A local average in the Ising ferromagnet in a field on a three-dimensional net with coordination 4 and 5

The infinite net has sites A, B, C and D in each cell (x,y,z). The bonds are A–A(0,0,1), A–B, A–C, A–D(0,−1,0), B–B(0,0,1), B–C(−1,0,0), C–C(0,0,1), C–D, D–D(0,0,1) and their translates, where a bare letter means cell 0. Each site has a spin + or −, and δᵢⱼ is 1 for equal spins and 0 otherwise, while uᵢ is 1 for + and 0 for −. The Boltzmann weight has a factor (3/2)^δᵢⱼ for each bond and (4/3)^uᵢ for each site. Up to a shift of the energy's zero, that is H = −ΣJσᵢσⱼ − hΣσᵢ with βJ = 0.203 and βh = 0.144. Bound ⟨uᵢ⟩ on site A, averaged over the lattice's symmetries, in any periodic Gibbs state.

Bounds are rounded outwards (lower ones down, upper ones up), and the gaps between them come from the printed numbers.

Averaging over lattice symmetries keeps a state Gibbs. In a Gibbs state any finite set of free sites has Boltzmann probabilities given its boundary (the Dobrushin–Lanford–Ruelle equations), but the boundary's distribution is unknown. So any quantity's average lies between its least and greatest conditional mean, and terms that average to zero by symmetry may be added to it first. The tables give these conditional means, with one boundary state for each distinct row of means, and in each ⟨X⟩ is the wanted average.

Let site 0 = A be free, with the boundary 1 = A(0,0,1), 2 = A(0,0,−1), 3 = B, 4 = C, 5 = D(0,−1,0). Take X = u₀ and Y = (u₁ + u₂ + u₄)/3. By symmetry ⟨X⟩ = ⟨Y⟩.
boundary | odds +:− | X | Y | X + (2/3)(X − Y) | X + (1/3)(X − Y)
+++++ | 81:8 | 81/89 | 1 | 0.850 | 235/267
++++− | 9:2 | 9/11 | 1 | 0.697 | 0.758
+++−+ | 9:2 | 9/11 | 2/3 | 0.919 | 0.869
+++−− | 2:1 | 2/3 | 2/3 | 0.667 | 0.667
++−+− | 2:1 | 2/3 | 1 | 0.444 | 0.556
++−−− | 8:9 | 8/17 | 2/3 | 0.340 | 0.405
+−+−+ | 2:1 | 2/3 | 1/3 | 0.889 | 0.778
+−+−− | 8:9 | 8/17 | 1/3 | 0.562 | 0.516
+−−−− | 32:81 | 32/113 | 1/3 | 0.250 | 0.266
−−+−+ | 8:9 | 8/17 | 0 | 0.784 | 0.627
−−+−− | 32:81 | 32/113 | 0 | 0.472 | 0.378
−−−−− | 128:729 | 128/857 | 0 | 640/2571 | 0.199
X + (2/3)(X − Y) is least at −−−−−, so ⟨X⟩ ≥ 640/2571. X + (1/3)(X − Y) is greatest at +++++, so ⟨X⟩ ≤ 235/267.

Using every such identity gives a linear program for the boundary states' probabilities. Each row below adds one set of free sites, which replaces any that it contains. Gaps are relative to |⟨uᵢ⟩ − 1/2|, the distance from random states, which is 0.241 at the last row's midpoint.
region added | unknowns | ⟨uᵢ⟩ ≥ | ⟨uᵢ⟩ ≤ | gap | time
each single site | 27 | 0.600 | 0.816 | 90% | <0.01 s
B, B(0,0,1) | 42 | 0.640 | 0.795 | 64% | <0.01 s
A, B | 104 | 0.677 | 0.782 | 44% | 0.02 s
A, C | 162 | 0.687 | 0.774 | 36% | 0.03 s
B(0,0,−1), A, B | 314 | 0.706 | 0.766 | 25% | 0.09 s
B, B(0,0,1), B(0,0,2) | 398 | 0.706 | 0.766 | 25% | 0.2 s
B(0,0,−1), A, B, B(0,0,1) | 346 | 0.706 | 0.765 | 24% | 0.08 s
B(0,0,−1), C(−1,0,0), A, B, B(0,0,1) | 370 | 0.708 | 0.762 | 22% | 0.1 s
A, D(0,−1,1), A(0,0,1), B(0,0,1), C(0,0,1), A(0,0,2) | 1,480 | 0.727 | 0.754 | 11% | 3 s

In row 7, the range is [0.193, 0.894] from one region and its own symmetries alone, [0.648, 0.794] with identities between single sites and [0.694, 0.768] with those between pairs. The largest shifts, in total variation, that each neighbour alone can cause in a site's distribution sum to as much as 5×10/51 ≈ 0.980, so Dobrushin's criterion proves the Gibbs state unique. With the weight (3/2)^(δᵢⱼ) changed to w^(δᵢⱼ), row 7 gives [0.600, 0.603] at w = 8/7, [0.627, 0.636] at w = 5/4, [0.740, 0.954] at w = 2 and [0.009, 0.996] at w = 3.